The two lowest D° levels of charges −1, −1, +3 with masses 4, 1, ∞, by a spectral homotopy

Particles 1, 2 and 3 have charges −1, −1, +3 and masses 4, 1, ∞, and move in continuous space. With ħ = 1,
H = p₁²/8 + p₂²/2 − 3/r₁ − 3/r₂ + 1/r₁₂,
where r₁ and r₂ are measured from particle 3.
The D° sector has L = 2 and odd parity. It has no s orbitals, so its continuum starts at E∞ = −4.5, the 2p energy of the pair (1, 3). Enclose its lowest levels E₁ ≤ E₂, relative to the binding energies Bₖ = E∞ − Eₖ, taking the bound on E₃ from a homotopy.

Bounds and the final ranges are rounded outwards (lower ends down, upper ends up), but Ritz values along the path to the nearest. Gaps, shortfalls and margins come from the printed numbers, unless stated otherwise.

The start. Dropping 1/r₁₂ leaves the hydrogenic H(0), whose lowest D° levels are at least −5.0000 (2p3d), −4.7813 (2p4d), −4.6800 (2p5d), −4.6250 (2p6d), −4.5919 (2p7d), −4.5704 (2p8d), −4.5556 (2p9d), −4.5450 (2p10d), −4.5372 (2p11d) and −4.5313 (2p12d).

The homotopy. H(t) = H(0) + t × 1/r₁₂ increases with t, so a lower bound on a level holds for all later t. Each step picks a t at which level j is still under the known bound ρ on level j + 1, and bounds level j by Temple's inequality, Eⱼ ≥ ⟨H⟩ − σ²/(ρ − ⟨H⟩), for a function of 170 terms with variance σ². It starts from H(0)'s level 6, and rounds each bound down:
t | known | ⟨H(t)⟩ | σ² | new
0.37 | E₆ ≥ −4.5704 | −4.57064 | 8.07e-9 | E₅ ≥ −4.5707
0.745 | E₅ ≥ −4.5707 | −4.570747 | 1.66e-8 | E₄ ≥ −4.5712
1 | E₄ ≥ −4.5712 | −4.58020 | 2.12e-8 | E₃ ≥ −4.5803
So the index falls from 6 to 3, and that level's Ritz value at t = 1 is −4.5802.

The lowest Ritz values along the path, in the homotopy's space of 170 terms:
t | E₁ | E₂ | E₃ | E₄ | E₅
0 | −5.0000 | −4.7813 | −4.6800 | −4.6250 | −4.5918
0.25 | −4.9207 | −4.7366 | −4.6514 | −4.6051 | −4.5772
0.5 | −4.8481 | −4.6957 | −4.6252 | −4.5869 | −4.5638
0.75 | −4.7822 | −4.6586 | −4.6015 | −4.5704 | −4.5517
1 | −4.7231 | −4.6254 | −4.5802 | −4.5557 | −4.5409

Temple and Lehmann. Take the bound on E₃ as ρ = −4.5803. No level lies between E₂ and ρ, so (H − E₂)(H + 4.5803) ≥ 0. Any ψ with ⟨H⟩ < −4.5803 and variance σ² then gives E₂ ≥ ⟨H⟩ − σ²/(−4.5803 − ⟨H⟩). Temple's bound uses the second Rayleigh–Ritz function, and Lehmann's the function that maximizes the right-hand side, among
ψ = [Aw₂P(Ω) + Aw₁P(Ω − 2)] exp(−6r₁ − 0.65r₂) + [Aw₂P(Ω − 1) + Aw₁P(Ω − 2)] exp(−6.9r₁ − 6.9r₂),
where wⱼ = xⱼ + iyⱼ, A = w₁z₂ − z₁w₂, and each P(n) is any polynomial of degree n in r₁, r₂, r₁₂ (absent for n < 0). For φ = Aw₂ exp(−6r₁ − 0.65r₂), with θᵢ the angle at particle i,
Hφ/φ ≈ −4.71125 − 1.05/r₂ + 1/r₁₂,
[H, r₁₂]φ/φ ≈ −3.5/r₁₂ + 1.5 cos θ₁ + 0.65 cos θ₂ + w₁/(w₂r₁₂),
so a factor 1 + 0.4r₁₂ cancels φ's pole at r₁₂ = 0. The table gives the Ritz upper bound, that function's variance, the two lower bounds, and the gap from Lehmann to Ritz.
Ω | terms | Ritz | σ² | Temple | Lehmann | gap/B₂ | seconds
1 | 5 | −4.6026 | 0.00543 | −4.85 | −4.73 | 1.0 | 0.02
2 | 16 | −4.6229 | 0.00117 | −4.651 | −4.6313 | 0.067 | 0.06
3 | 38 | −4.62517 | 2.80e-4 | −4.6315 | −4.6263 | 0.0090 | 0.09
4 | 75 | −4.62537 | 5.23e-5 | −4.6266 | −4.62562 | 0.0020 | 0.3
5 | 131 | −4.625391 | 9.97e-6 | −4.62562 | −4.625445 | 4.3e-4 | 0.7
At Ω = 2, by the unrounded values, Lehmann gives up about 9.5e-4 in ⟨H⟩ to cut σ² from 0.00117 to 3.85e-4. Interval arithmetic certifies −4.625445 ≤ E₂ ≤ −4.625391, and the upper bound gives the scale B₂ ≈ 0.1254.

A certificate of 9 terms:
ψ = (1 − 0.093r₂ + 0.069r₁₂ − 0.0092r₁r₂ + 0.0094r₁r₁₂ − 0.0091r₁₂² − 0.003r₂³ − 0.000016r₁r₂r₁₂ + 0.00034r₁₂³) Aw₂ exp(−6r₁ − 0.65r₂)
has ⟨H⟩ ≈ −4.62461 and σ² ≈ 1.04e-4. Subtracting 1.04e-4/0.04431 gives E₂ ≥ −4.6270, which is 0.013 B₂ short of the upper bound. Refitting without each term in turn, with unrounded coefficients, multiplies the shortfall by 17, 2.6, 2.0, 1.1, 1.1, 1.6, 53, 1.0, 1.3.

What mattered for E₂. With the space at Ω = 4 restricted in one way at a time, the unrounded bounds lie this far from the unrounded Ritz value at Ω = 5, in units of B₂:
restriction | terms | Ritz above | Lehmann below
full space | 75 | 1.2e-4 | 0.0018
without exp(−6.9r₁ − 6.9r₂) | 45 | 1.5e-4 | 0.0030
no r₁₂ in P | 37 | 3.5e-4 | 0.020
even powers of r₁₂ in P | 49 | 2.1e-4 | 0.012
P linear in r₁₂ | 59 | 1.2e-4 | 0.0019
P quadratic in r₁₂ | 70 | 1.2e-4 | 0.0018
only the factor Aw₂ | 55 | 1.4e-4 | 0.0026
exact cusps for each factor and exponential | 46 | 3.9e-4 | 0.026

Level 1. The lower bound on E₂, rounded down, now serves as ρ = −4.6255, with
ψ = [Aw₂P(Ω) + Aw₁P(Ω − 2)] exp(−6r₁ − 0.87r₂) + [Aw₂P(Ω − 1) + Aw₁P(Ω − 2)] exp(−6.9r₁ − 6.9r₂). Its first term has Hφ/φ ≈ −4.87845 − 0.39/r₂ + 1/r₁₂.
Ω | terms | Ritz | σ² | Temple | Lehmann | gap/B₁ | seconds
0 | 1 | −4.703 | 0.00660 | −4.789 | −4.789 | 0.39 | 0.01
1 | 5 | −4.7215 | 0.00105 | −4.733 | −4.7266 | 0.023 | 0.01
2 | 16 | −4.72304 | 1.84e-4 | −4.7250 | −4.72364 | 0.0027 | 0.04
3 | 38 | −4.72314 | 3.47e-5 | −4.72350 | −4.72327 | 5.8e-4 | 0.08
4 | 75 | −4.723147 | 6.89e-6 | −4.723218 | −4.723172 | 1.1e-4 | 0.2
5 | 131 | −4.7231477 | 1.15e-6 | −4.723160 | −4.7231515 | 1.7e-5 | 0.5
So −4.7231515 ≤ E₁ ≤ −4.7231477, and the upper bound gives the scale B₁ ≈ 0.2231.

A certificate of 8 terms:
ψ = (1 + 0.029r₂ + 0.15r₁₂ + 0.047r₂² − 0.052r₁r₂ + 0.052r₁r₁₂ − 0.024r₁₂² + 0.0013r₁₂³) Aw₂ exp(−6r₁ − 0.87r₂)
has ⟨H⟩ ≈ −4.723041 and σ² ≈ 4.03e-5. Subtracting 4.03e-5/0.097541 gives E₁ ≥ −4.72346, which is 0.0014 B₁ short of the upper bound. Refitted without each term in turn, the shortfall grows by factors of 71, 1.1, 4.1, 9.3, 2.1, 2.1, 2.6, 1.8.

Where the slack in E₁ is. By quadrature, each range of the larger distance holds these shares of the Ritz function's probability and variance:
max(r₁, r₂) | probability at Ω = 4 | σ² at Ω = 2 | σ² at Ω = 4
below 0.2 | < 0.1% | 3.5% | 3.3%
0.2 to 0.9 | < 0.1% | 46.5% | 67.3%
0.9 to 5 | 50.5% | 39.4% | 22.1%
5 to 10 | 47.4% | 7.2% | 4.5%
above 10 | 2.1% | 3.4% | 2.8%

What the starting level buys:
start at t = 0 | steps in t | E₃ ≥ | margin over E₂'s upper bound, in B₂
E₃ ≥ −4.68 | none | −4.68 | too low
E₄ ≥ −4.625 | 0.5 | −4.6255 | too low
E₅ ≥ −4.5919 | 0.425, 0.85 | −4.5928 | 0.26
E₆ ≥ −4.5704 | 0.37, 0.745, 1 | −4.5803 | 0.36
E₇ ≥ −4.5556 | 0.33, 0.66, 0.99, 1 | −4.5803 | 0.36
E₈ ≥ −4.545 | 0.295, 0.59, 0.885, 1, 1 | −4.5803 | 0.36
E₉ ≥ −4.5372 | 0.27, 0.535, 0.805, 1, 1, 1 | −4.5803 | 0.36
E₁₀ ≥ −4.5313 | 0.245, 0.49, 0.735, 0.98, 1, 1, 1 | −4.5803 | 0.36
For comparison, Bazley's method, which replaces 1/r₁₂ by the inverse of the matrix of r₁₂ on 11 hydrogenic states, gives E₃ ≥ −4.5809, a margin of 0.35 B₂.

What follows. Far out, particle 2 feels −2/r, so B = 2/ν² defines an effective quantum number ν. The last 2 columns show how far each lower bound falls short of the best upper one, divided by that level's scale.
k | Bₖ | ν | H(0) | Lehmann
1 | 0.2231477 to 0.2231515 | 2.9937 to 2.9938 | 1.2 | 1.7e-5
2 | 0.125391 to 0.125445 | 3.9928 to 3.9938 | 1.2 | 4.3e-4